Moment hierarchy for the spin-1/2 XY model on the simplex-decorated martini lattice, J = (1, 1, 1, 1, 1)

Spins 1/2 with Pauli matrices X, Y, Z sit on the infinite martini lattice with every site replaced by a fully connected group of sites, one for each of its bonds. Its 2D cell has twelve sites (A1 to A3, B1 to B6, C1 to C3), and C2(0,−1) is C2 shifted by (0,−1) cells. Each cell's 18 bonds form five symmetry classes:
class 1, J₁ = 1: A1–B1, A1–B3, A2–B2, A2–B4, A3–B5, A3–B6 (making three-site paths)
class 2, J₂ = 1: B1–B3, B2–B4, B5–B6 (making dimers)
class 3, J₃ = 1: C1–C2, C1–C3, C2–C3 (making triangles)
class 4, J₄ = 1: B1–B2, B3–B5, B4–B6 (making dimers)
class 5, J₅ = 1: A1–C2(0,−1), A2–C1, A3–C3(−1,0) (making dimers)
H = Σ J (XᵢXⱼ + YᵢYⱼ) counts each bond once. Bound the ground-state energy per site, e.

Bounds and proved ranges are rounded outwards (lower ends down, upper ends up). Gaps and percentages come from the printed numbers.

Let t₁, t₂, t₃, t₄, t₅ be the means of ⟨XX + YY⟩ over each class. Then e = 0.5 t₁ + 0.25 t₂ + 0.25 t₃ + 0.25 t₄ + 0.25 t₅. Averaged over spin rotations about z, a bond has ⟨XX⟩ = ⟨YY⟩ = t/2. Squares give a first bound. Products are symmetrized, so that anticommuting strings cancel, and a string outside H is bounded by ±1.
Call A1 site 0 and B1, B3, C2(0,−1) sites 1 to 3, with T₁ = X₀X₁+X₀X₂+Y₀Y₁+Y₀Y₂ and T₂ = X₀X₃+Y₀Y₃. For V = 4 + 0.9 T₁ + T₂,
  0 ≤ V² = 16 + 7.2 T₁ + 8T₂ + 0.81 T₁² + 1.8 T₁T₂ + T₂².
On average T₁ = 2t₁, T₂ = t₅, T₁² ≤ 8 + 2t₂, T₁T₂ ≤ 4 and T₂² ≤ 4, so 14.4 t₁ + 1.62 t₂ + 8t₅ ≥ −33.68.
Call B1 site 0 and A1, B3, B2 sites 1 to 3, with T₁ = X₀X₁+Y₀Y₁, T₂ = X₀X₂+Y₀Y₂ and T₃ = X₀X₃+Y₀Y₃. For V = 4 + 0.9 T₁ + 0.9 T₂ + T₃,
  0 ≤ V² = 16 + 7.2 T₁ + 7.2 T₂ + 8T₃ + 0.81 T₁² + 1.62 T₁T₂ + 1.8 T₁T₃ + 0.81 T₂² + 1.8 T₂T₃ + T₃².
On average T₁ = t₁, T₂ = t₂, T₃ = t₄, T₁² ≤ 4, T₁T₂ = t₁, T₁T₃ ≤ 2, T₂² ≤ 4, T₂T₃ ≤ 2 and T₃² ≤ 4, so 8.82 t₁ + 7.2 t₂ + 8t₄ ≥ −33.68.
Call C1 site 0 and C2, C3, A2 sites 1 to 3, with T₁ = X₀X₁+X₀X₂+Y₀Y₁+Y₀Y₂ and T₂ = X₀X₃+Y₀Y₃. For V = 4 + 0.9 T₁ + T₂,
  0 ≤ V² = 16 + 7.2 T₁ + 8T₂ + 0.81 T₁² + 1.8 T₁T₂ + T₂².
On average T₁ = 2t₃, T₂ = t₅, T₁² ≤ 8 + 2t₃, T₁T₂ ≤ 4 and T₂² ≤ 4, so 16.02 t₃ + 8t₅ ≥ −33.68.
Multiplying by 0.01561, 0.03121 and 0.01561 and adding gives e ≥ −2.10265 + R, with the remainder R = −0.00006 t₁ − 0.0000002 t₂ − 0.00008 t₃ + 0.00032 t₄ + 0.00024 t₅ (rounded away from zero). Since t₁ ≤ 2, t₂ ≤ 2, t₃ ≤ 2, t₄ ≥ −2 and t₅ ≥ −2, R ≥ −0.00141. So e ≥ −2.1041.

Any state bounds e from above. These repeat a unit along the given cell vectors, perhaps with commuting or disjoint gates on top, so that interval arithmetic can evaluate them on the infinite lattice.
optimized unit | repeated by | e ≤
24 unentangled spins | (1,0) (1,−2) | −0.9831
twelve spins with 18 commuting gates exp(−iθSᶻSᶻ), one a bond, in local axes | (1,0) (0,1) | −1.1648
one 12-site cluster | (1,0) (0,1) | −1.2219
one 12-site cluster joined by two 4-site gates | (1,0) (0,1) | −1.2756

The matrix ⟨P†Q⟩ over any list of operators is positive semidefinite in every state. A ground state averaged over symmetries keeps its energy, so entries can be equated under translations and 6 point operations, and many vanish or coincide by spin symmetries and time reversal. Optimizing over the remaining entries, or moments, is a semidefinite program, whose dual certificate is verified in interval arithmetic. Lists are centred on A1, B1 and C1, with 1 included, and reach is the sum of an operator's sites' distances from the centre, in bonds. For example, with A1, B1, C2(0,−1), B3 as sites 0 to 3, the matrix's real part includes
P \ Q | X₀ | X₁ | X₂ | iZ₀Y₂ | iZ₀Y₃
X₀ | 1 | (1/2)t₁ | (1/2)t₅ | (1/2)t₅ | (1/2)t₁
X₁ | (1/2)t₁ | 1 | ⟨X₁X₂⟩ | 0 | 0
X₂ | (1/2)t₅ | ⟨X₁X₂⟩ | 1 | −⟨Z₀Z₂⟩ | 0
iZ₀Y₂ | (1/2)t₅ | 0 | −⟨Z₀Z₂⟩ | 1 | ⟨X₁X₂⟩
iZ₀Y₃ | (1/2)t₁ | 0 | 0 | ⟨X₁X₂⟩ | 1

rung | operators added (how many at each centre) | moments | e ≥ | relative gap to −1.2756 | uncertified t₁, t₂, t₃, t₄, t₅ | seconds
1 | X, Y, Z to reach 1 (12+12+12); H's own bond strings to reach 1 (6+6+6) | 18 | −1.4920 | 17% | −0.74, −0.74, −0.74, −1.51, −1.51 | <0.1
2 | X, Y, Z to reach 4 (60+54+66); H's own bond strings to reach 6 (36+34+34) | 278 | −1.4832 | 16% | −0.67, −0.67, −0.67, −1.63, −1.63 | <0.1
3 | other Pauli strings on bonds to reach 4 (63+63+63) | 546 | −1.3965 | 9.5% | −0.56, −0.59, −0.57, −1.65, −1.64 | 0.3
4 | products of spins two steps apart to reach 2 (54+54+54) | 957 | −1.3854 | 8.6% | −0.55, −0.56, −0.55, −1.66, −1.66 | 0.6
5 | three-spin products to reach 2 (81+81+81) | 1397 | −1.3535 | 6.1% | −0.56, −0.51, −0.55, −1.62, −1.62 | 1
6 | H's own bond strings to reach 8 (52+46+56); other Pauli strings on bonds to reach 6 (126+119+119); products of spins two steps apart to reach 3 (72+72+72); three-spin products to reach 5 (270+270+270) | 4458 | −1.3366 | 4.8% | −0.51, −0.55, −0.53, −1.62, −1.62 | 25
Three-spin products live on connected triples.

Starting from rung 5's −1.3535, each group of operators is either dropped or extended by one shell, and the extensions' gains were used to choose rung 6:
operators | e ≥ if dropped | next reach (how many) | moments | e ≥ if extended
X, Y, Z | −1.3625 | 5 (84+78+96) | 1906 | −1.3532
H's own bond strings | −1.3572 | 7 (48+44+50) | 1595 | −1.3498
other Pauli strings on bonds | −1.3654 | 5 (105+105+105) | 1839 | −1.3444
products of spins two steps apart | −1.3599 | 3 (72+72+72) | 1588 | −1.3528
three-spin products | −1.3854 | 3 (189+189+189) | 1639 | −1.3417
Dropping three-spin products costs most, 0.0319 or 41% of that rung's gap. Of the extensions that were run, that of three-spin products gains most, 0.0118 or 15% of that rung's gap.

Rung 6 raises the −2.1041 worked out above to −1.3366, with a separate certificate that isn't printed. So −1.3366 ≤ e ≤ −1.2756, which is 0.2925 to 0.3535 below the unentangled state's −0.9831. Diagonalizing 12 sites with periods (1,0) (0,1) gives an uncertified −1.3357. Minimizing and maximizing a mean under rung 5 and e ≤ −1.2756 bounds it too.
symmetry-averaged mean | rung 6, uncertified | best trial state | proved range
t₁ | −0.514 | −0.435 | −1.025 to −0.078
t₂ | −0.549 | −0.618 | −1.528 to 0.401
t₃ | −0.526 | −0.381 | not run
t₄ | −1.619 | −1.609 | not run
t₅ | −1.624 | −1.624 | −1.941 to −1.073
XX on A1–C1(0,−1) (2 steps) | 0.211 | not run | −0.018 to 0.314
XX on A1–B2 (2 steps) | 0.205 | not run | −0.113 to 0.449
XX on A1–A2(0,−1) (3 steps) | −0.204 | not run | −0.388 to 0.333
XX on A1–B4 (3 steps) | −0.004 | not run | not run
XX on A1–B4(0,−1) (4 steps) | 0.089 | not run | not run

At other values of J₅, rung 5 and a state with commuting gates, its repeating unit and angles chosen afresh for each row, give these bounds, beside some of the rung's uncertified means:
J₅ | e ≥ | e ≤ | relative gap | t₅ | XX on A1–C1(0,−1)
0.25 | −1.0770 | −0.9730 | 11% | −1.24 | 0.17
0.5 | −1.1611 | −1.0242 | 13% | −1.43 | 0.19
0.75 | −1.2545 | −1.0880 | 15% | −1.55 | 0.20
1.25 | −1.4566 | −1.2634 | 15% | −1.68 | 0.21
1.5 | −1.5631 | −1.3780 | 13% | −1.73 | 0.20
2 | −1.7848 | −1.6250 | 9.8% | −1.81 | 0.18